Counting the levels of a sum of two powers

In the continuum in three dimensions, H = −∇² + V(r) (ħ = 1, mass ½), with V(r) = r² + 15√r. For E = 46, 40 and 30, limit the number N(ℓ) of levels below E with angular momentum ℓ, and the total Σ(2ℓ + 1)N(ℓ).

Limits and their constants are rounded outwards to the digits shown (lower ones down, upper ones up), before being turned into whole counts. The tables' limits and the percentages come from the printed numbers.

In t = ln r, N(ℓ) counts the levels of −d²/dt² − q below −λ², where λ = ℓ + ½ and q = r²(E − V). At E = 46, q = 46r² − 15r^(5/2) − r⁴, which peaks at r ≈ 2.7 and vanishes at 4.00. As q ≤ 102.58 ≤ 10.5², only ℓ ≤ 9 can count (Hardy). Each nodal interval needs its own share of ∫q₊^p dt, where q₊ = max(q, 0) (Bargmann for p = 1, otherwise Glaser–Martin–Grosse–Thirring):
∫q₊ dt ≈ 112.00, times 1/2, gives N ≤ 56.01/λ
∫q₊² dt ≈ 7686.6, times 3/16, gives N ≤ 1442/λ³
∫q₊⁴ dt ≈ 5.5523×10⁷, times 945/8192, gives N ≤ 6405000/λ⁷
∫√q₊ dt ≈ 17.219, times 2/π, gives N ≤ 10.97, as V is monotonic (Calogero–Cohn)
Solvable wells in t, with y ∝ r^b, give both limits. Morse's c + A(2y − y²) has ⌈(√A − √(λ² − c))/|b| − ½⌉ levels. A negative count means none. Interval arithmetic proves:
(a) Aimed at ℓ = 0, y = (r/2.8)² allows q ≥ 100(2y − y²), so N ≥ ⌈4.500 − λ/2⌉.
(b) Aimed at ℓ = 6, y = (r/2.7)^(3/2) allows q ≤ 2.71 + 100(2y − y²), so N ≤ ⌈37/6 − 2√(λ² − 2.71)/3⌉ for λ² > 2.71.
(c) Aimed at ℓ = 0, y = (r/2.6)^(3/2) allows q ≤ 110(2y − y²), so N ≤ ⌈6.493 − 2λ/3⌉.
The table has the three integral limits that depend on λ, which are to be rounded down, and the lettered ones, which are to be rounded up. Then come the range that all the limits prove, Calogero and Cohn's included, and the true N from a validated node count.
ℓ | p=1 | p=2 | p=4 | (a) | (b) | (c) | proved | N
0 | 112.1 | 11600 | 820000000 | 4.25 | none | 6.16 | 5–7 | 5
1 | 37.4 | 428 | 375000 | 3.75 | none | 5.50 | 4–6 | 5
2 | 22.5 | 92.3 | 10500 | 3.25 | 4.92 | 4.83 | 4–5 | 4
3 | 16.1 | 33.7 | 996 | 2.75 | 4.11 | 4.16 | 3–5 | 4
4 | 12.5 | 15.9 | 172 | 2.25 | 3.38 | 3.50 | 3–4 | 3
5 | 10.2 | 8.67 | 42.1 | 1.75 | 2.67 | 2.83 | 2–3 | 3
6 | 8.62 | 5.26 | 13.1 | 1.25 | 1.98 | 2.16 | 2 | 2
7 | 7.47 | 3.42 | 4.80 | 0.75 | 1.29 | 1.50 | 1–2 | 1
8 | 6.59 | 2.35 | 1.998 | 0.25 | 0.61 | 0.83 | 1 | 1
9 | 5.90 | 1.69 | 0.92 | −0.25 | −0.07 | 0.16 | 0 | 0
The total, 186, is bracketed by 5 + 12 + 20 + 21 + 27 + 22 + 26 + 15 + 17 = 165 and 7 + 18 + 25 + 35 + 36 + 33 + 26 + 30 + 17 = 227. For ℓ ≤ 9, Bargmann alone allows 1069, and all the integrals 465. Numerically, as λ rises from ½, N drops at λ ≈ 1.87, 3.73, 5.57, 7.39 and 9.22. These have Σλ ≈ 27.78 and Σλ³ ≈ 1419, which are 50% and 98% of their Lieb–Thirring limits, 56.01 and 1442.

At E = 40, q = 40r² − 15r^(5/2) − r⁴, which peaks at r ≈ 2.4 and vanishes at 3.47. As q ≤ 63.43 ≤ 8.5², only ℓ ≤ 7 can count. The integrals are about 69.994, 2972.8, 8212600 and 13.664, so N ≤ 34.997/λ, 557.4/λ³, 947400/λ⁷ and 8.70.
(a) Aimed at ℓ = 0, y = (r/2.4)² allows q ≥ 63(2y − y²), so N ≥ ⌈3.468 − λ/2⌉.
(b) Aimed at ℓ = 0, y = (r/2.4)^(3/2) allows q ≤ 65(2y − y²), so N ≤ ⌈4.875 − 2λ/3⌉.
ℓ | p=1 | p=2 | p=4 | (a) | (b) | proved | N
0 | 69.994 | 4460 | 122000000 | 3.21 | 4.55 | 4–5 | 4
1 | 23.4 | 166 | 55500 | 2.71 | 3.88 | 3–4 | 4
2 | 13.999 | 35.7 | 1560 | 2.21 | 3.21 | 3–4 | 3
3 | 9.9992 | 13.1 | 148 | 1.71 | 2.55 | 2–3 | 2
4 | 7.78 | 6.12 | 25.4 | 1.21 | 1.88 | 2 | 2
5 | 6.37 | 3.36 | 6.23 | 0.71 | 1.21 | 1–2 | 1
6 | 5.39 | 2.03 | 1.94 | 0.21 | 0.55 | 1 | 1
7 | 4.67 | 1.33 | 0.71 | −0.29 | −0.12 | 0 | 0
The total, 87, is bracketed by 4 + 9 + 15 + 14 + 18 + 11 + 13 = 84 and 5 + 12 + 20 + 21 + 18 + 22 + 13 = 111.

At E = 30, q = 30r² − 15r^(5/2) − r⁴, which peaks at r ≈ 1.7 and vanishes at 2.50. As q ≤ 21.84 ≤ 5.5², only ℓ ≤ 4 can count. The integrals are about 24.692, 361.91, 118640 and 8.1831, so N ≤ 12.35/λ, 67.86/λ³, 13690/λ⁷ and 5.21.
(a) Aimed at ℓ = 0, y = (r/1.7)² allows q ≥ 21(2y − y²), so N ≥ ⌈1.791 − λ/2⌉.
(b) Aimed at ℓ = 0, y = (r/1.7)^(3/2) allows q ≤ 22(2y − y²), so N ≤ ⌈2.627 − 2λ/3⌉.
ℓ | p=1 | p=2 | p=4 | (a) | (b) | proved | N
0 | 24.7 | 543 | 1760000 | 1.54 | 2.30 | 2–3 | 2
1 | 8.24 | 20.2 | 802 | 1.04 | 1.63 | 2 | 2
2 | 4.94 | 4.35 | 22.5 | 0.54 | 0.97 | 1 | 1
3 | 3.53 | 1.59 | 2.13 | 0.04 | 0.30 | 1 | 1
4 | 2.75 | 0.75 | 0.37 | −0.46 | −0.37 | 0 | 0
The total, 20, is bracketed by 2 + 6 + 5 + 7 = 20 and 3 + 6 + 5 + 7 = 21.

Where the rounded working above lands on a short decimal, the bound is taken one unit further out, to allow for the digits not shown.